Magnetization steps of spins 1/2 on a tube of 4 stacked pentagons

All 20 sites have spin s = 1/2. H = Σ J Sᵢ·Sⱼ over 35 bonds:
J = 4 on the path 1–2–…–5, the path 6–7–…–10, the path 11–12–…–15, the path 16–17–…–20, 1–5, 6–10, 11–15, 16–20
J = 1 on 1–6, 2–7, 3–8, 4–9, 5–10, 6–11, 7–12, 8–13, 9–14, 10–15, 11–16, 12–17, 13–18, 14–19, 15–20
Bound the lowest energy E(S) of each total spin. With M the total Sᶻ, which M are provably the ground state's in H − hM?

Bounds on E(S) are rounded outwards (lower ones down, upper ones up), and the largest ε is rounded up. Gaps come from the printed bounds.

The polarized state has E(10) = 20×1 + 15×0.25 = 23.75. A magnon Σ uᵢS⁻ᵢ lowers this by ε if εuᵢ = Σⱼ J sⱼ(uᵢ − uⱼ). Here Σⱼ J sⱼ is 4.5 on {1…5,16…20} and 5 on {6…15}, which leads to ε(ε − 1)(ε² − 2ε + 1/2)(ε² − 10ε + 20)²(ε² − 12ε + 31)²(ε⁴ − 24ε³ + 205ε² − 732ε + 3681/4)² = 0. The largest ε is the top root of ε⁴ − 24ε³ + 205ε² − 732ε + 3681/4, just under 8.9432 (2-fold). Magnons are bosons whose hard cores and SᶻSᶻ repulsion (J > 0) only raise the energy, so E(10 − k) ≥ 23.75 − 8.9432k, and ε is the saturation field.

For S = 3, split H − 8M into solvable pieces and their symmetry images, whose minima add up to a lower bound. S(A) sums the spins on the sites A, and a ⊗ b → c gives the sizes of two spins and of their sum. M′ is a piece's own M:
  3.5 S₁·S₂ − 3.5M′ is least at 1/2 ⊗ 1/2 → 0: 3.5×(−0.75) − 3.5×0 = −2.625; likewise S₁·S₅, S₂·S₃, S₃·S₄, S₄·S₅, S₁₆·S₁₇, S₁₆·S₂₀, S₁₇·S₁₈, S₁₈·S₁₉ and S₁₉·S₂₀
  3 S₆·S₇ − 3M′ is least at 1/2 ⊗ 1/2 → 0: 3×(−0.75) − 3×0 = −2.25; likewise S₆·S₁₀, S₇·S₈, S₈·S₉, S₉·S₁₀, S₁₁·S₁₂, S₁₁·S₁₅, S₁₂·S₁₃, S₁₃·S₁₄ and S₁₄·S₁₅
  0.5 S(1,7)·S(2,6) − 0.5M′ is least at 1 ⊗ 1 → 0: 0.5×(−2) − 0.5×0 = −1 [10 images]
  0.5 S(6,12)·S(7,11) − 0.5M′ is least at 1 ⊗ 1 → 0: 0.5×(−2) − 0.5×0 = −1 [5 images]
Bonds in several pieces get their full J: 3.5 + 0.5 = 4 on 1–2; 2×0.5 = 1 on 1–6, 6–11; 3 + 2×0.5 = 4 on 6–7 (and bonds equivalent by symmetry). The pieces' fields total 2×3.5 + 2×0.5 = 8 on 1…5, 16…20; 2×3 + 4×0.5 = 8 on 6…15. The sum is −10×2.625 − 10×2.25 − 10×1 − 5×1 = −63.75, so at M = S, E(S) ≥ −63.75 + 8S.

A moment bound minimizes ⟨H⟩ requiring only ⟨O†O⟩ ≥ 0 for spin polynomials O of a given degree, and that S² acts as S(S+1) in the moments used. From degree 2 it also uses two facts about a sector's lowest state: ⟨[H, Sᵢ·Sⱼ×Sₖ]⟩ = 0, and ⟨[O, [H, O]]⟩ ≥ 0 for O = Σ c Sᵢ·Sⱼ. At S = 3 the sizes are 16 (<0.1 s) and 817 (3 s) moments. Certified bounds on E(S), with the pieces retuned for each S:
S | multiplets | magnons ≥ | pieces ≥ | degree 1 ≥ | degree 2 ≥ | trial ≤
9 | 19 | 14.806 | 13.750 | −20.617 | 14.645 | 14.807
8 | 170 | 5.863 | 3.750 | −28.453 | 5.493 | 6.450
7 | 950 | −3.080 | −5.750 | −35.418 | −2.977 | −1.338
6 | 3705 | −12.023 | −14.750 | −41.512 | −10.785 | −8.716
5 | 10,659 | −20.966 | −23.750 | −46.735 | −17.830 | −15.162
4 | 23,256 | −29.910 | −31.750 | −51.087 | −23.842 | −20.950
3 | 38,760 | −38.853 | −39.750 | −54.569 | −28.668 | −26.091
2 | 48,450 | −47.796 | −43.750 | −57.180 | −32.061 | −30.942
1 | 41,990 | −56.739 | −43.750 | −58.921 | −33.623 | −32.233
0 | 16,796 | −65.682 | −43.750 | −59.792 | −33.913 | −32.977

Relative to the spectrum's width, about 23.75 + 32.977 = 56.727, the worst gaps to the trial energies are 58% for magnons (at S = 0), 24% for pieces (at S = 3), 62% for degree 1 (at S = 9) and 5.1% for degree 2 (at S = 4).

M = S is lowest wherever its trial energy − hS is below the lower bound − hS′ of every other spin S′. That proves no step below saturation.